Nine strictly correlated electrons in a dome-shaped cloud with a dome-shaped core

In continuous three-dimensional space, nine electrons have a density ρ that is the sum of a part ∝ (1 − r²/4)^(3/2) for r < 2, holding 4, and a part ∝ √(1 − r²/16) for r < 4, holding 5. Pairs at distance d repel with w = 1/d. V is the least mean repulsion of any plan, a joint distribution of the 9 positions with density ρ.

Bounds on V and on integrals are rounded outwards (lower ones down, upper ones up), and percentages come from the printed numbers unless stated otherwise. The tangent's constant term is rounded down.

For a closed-form bound, project each position stereographically to a unit vector X in four dimensions, with r = 1.7 on the equator. Then 1/d = cc′/|X − X′| for c² = 3.4/(2.89 + r²). By its tangent in |X − X′|² near 1.5², 1/|X − X′| is at least 0.7037 + 0.2963 X·X′. The pair sums are squares of Σc and ΣcX less self-terms, and a mean square is at least the squared mean. With ∫ρc ≥ 6.546, ∫ρc² ≤ 5.080 and |∫ρcX| ≥ 0.52, this gives V ≥ ½[0.7037(6.546² − 5.080) + 0.2963(0.52² − 5.080)] ≥ 12.5.

Upper bounds. The mean number N(r) within r is 1, 2, … at r = 0.863, 1.14, 1.37, 1.61, 2.02, 2.60, 3.04, 3.45. Cut ρ into 1800 thin shells of equal weight, deal them into 200 equally likely configurations, optimize each one's angles and rotate it at random. Placing electrons at N(r) = t, 1 + t, 2 + t, … for 0 < t < 1 gives V ≤ 13.0494, the zigzag t, 2 − t, 2 + t, 4 − t, 4 + t, … gives 13.0052, and annealing the deal gives 12.9985 (6 s).

Lower bounds. Suppose w ≥ g = u(r) + u(r′) + Σ_{l≤L} K_l(r, r′) P_l(cos θ) at all radii and mutual angles θ, where each kernel K_l is positive semidefinite. Summed over all pairs and self-pairs, its term is a sum of squared multipole moments, which average at least those of ρ (zero for l > 0). So V ≥ 8∫ρu + ½∬ρρK₀ − ½Σ∫ρK_l(r, r). A semidefinite program finds g in 18 radial splines, and interval arithmetic checks it everywhere, lowering it slightly where needed. Gaps to the best plan are relative to its repulsion:
L | unknowns | V ≥ | gap | time | g at r = r′ = 1.8
0 | 171 | 10.0697 | 23% | 3 s | 0.277
1 | 342 | 12.6221 | 2.9% | 6 s | 0.389 + 0.154 cos θ
2 | 513 | 12.9337 | 0.50% | 7 s | 0.421 + 0.200 cos θ + 0.057 P₂
3 | 684 | 12.9684 | 0.23% | 7 s | 0.434 + 0.223 cos θ + 0.084 P₂ + 0.017 P₃
4 | 855 | no gain | 0.23% | 6 s | 0.434 + 0.223 cos θ + 0.084 P₂ + 0.017 P₃
Terms of g under 0.0005 in size are left out.

So 12.9684 ≤ V ≤ 12.9985. What follows is uncertified. In the best plan, multipole fluctuations account for 15% of the unrounded gap (l = 1), 13% (l = 2) and 15% (l = 3). The rest is any other l, w − g on the plan's pairs, and discretization.

The bound's derivative approximates the Kantorovich potential v = δV/δρ; a trap −v would balance the repulsion. The last three columns are averages over the best plan, for an electron at r and for the count within r:
r | N(r) | ρ | v − v(3.8) | r² × outward force | distance to nearest neighbour | count's variance
0.49 | 0.20 | 0.40 | 2.56 | 0.16 | 1.5 | 0.16
0.72 | 0.61 | 0.36 | 2.38 | 0.44 | 1.6 | 0.24
1 | 1.46 | 0.29 | 2.12 | 0.96 | 1.6 | 0.25
1.2 | 2.27 | 0.24 | 1.92 | 1.44 | 1.6 | 0.39
1.4 | 3.15 | 0.18 | 1.72 | 2.00 | 1.6 | 0.49
1.6 | 3.97 | 0.12 | 1.51 | 2.55 | 1.6 | 0.33
2 | 4.98 | 0.027 | 1.14 | 3.54 | 1.9 | 0.41
2.5 | 5.81 | 0.025 | 0.737 | 4.55 | 2.3 | 0.24
2.9 | 6.66 | 0.022 | 0.469 | 5.23 | 2.4 | 0.33
3.3 | 7.62 | 0.018 | 0.241 | 5.79 | 2.7 | 0.64
3.6 | 8.34 | 0.014 | 0.0920 | 6.16 | 2.9 | 0.70
3.8 | 8.75 | 0.0099 | 0 | 6.36 | 3.2 | 0.40

How closely the rounded series for g follow w at r = r′ = 1.8:
θ | w | L = 1 | L = 2 | L = 4
15° | 2.128 | 0.538 | 0.665 | 0.739
30° | 1.073 | 0.522 | 0.630 | 0.685
45° | 0.726 | 0.498 | 0.577 | 0.610
60° | 0.556 | 0.466 | 0.514 | 0.528
75° | 0.456 | 0.429 | 0.450 | 0.452
90° | 0.393 | 0.389 | 0.393 | 0.392
105° | 0.350 | 0.349 | 0.346 | 0.349
120° | 0.321 | 0.312 | 0.314 | 0.319
150° | 0.288 | 0.256 | 0.283 | 0.288
180° | 0.278 | 0.235 | 0.278 | 0.278

Each program's dual is a relaxed pair distribution. In any plan 9 + 2⟨Σ_{i<j} P_l(cos θ)⟩ is a mean square, but these distributions need to keep it nonnegative only for l ≤ L:
l | L = 1 | L = 2 | L = 4 | plan
1 | 0.3 | 0.05 | 0.02 | 0.1
2 | −23 | 1.6 | 1.4 | 1.4
3 | 20 | −9 | 1.1 | 2.5
4 | 27 | 32 | 14 | 18
5 | −2.6 | −2.5 | 15 | 6
6 | −0.3 | 19 | 4 | 14

Some of the plan's configurations, as radii and angles from the outermost, with their repulsion before rounding:
3.8 at 0°, 3.8 at 98°, 2.6 at 131°, 1.8 at 68°, 1.7 at 129°, 1.6 at 59°, 1.5 at 120°, 1.1 at 49°, 0.39 at 130°: repulsion 13.0
3.7 at 0°, 3.5 at 91°, 2.8 at 148°, 2.2 at 80°, 1.7 at 63°, 1.5 at 127°, 1.3 at 106°, 1.0 at 35°, 0.56 at 122°: repulsion 13.0
3.6 at 0°, 3.3 at 88°, 2.9 at 158°, 2.2 at 78°, 1.9 at 70°, 1.4 at 119°, 1.3 at 109°, 0.93 at 25°, 0.67 at 121°: repulsion 13.0
3.3 at 0°, 3.1 at 178°, 2.6 at 79°, 2.5 at 79°, 2.4 at 78°, 1.2 at 114°, 1.2 at 114°, 1.1 at 117°, 0.76 at 2°: repulsion 13.0
3.4 at 0°, 3.1 at 83°, 3.0 at 165°, 2.3 at 81°, 2.0 at 72°, 1.4 at 118°, 1.2 at 106°, 0.83 at 18°, 0.82 at 124°: repulsion 13.0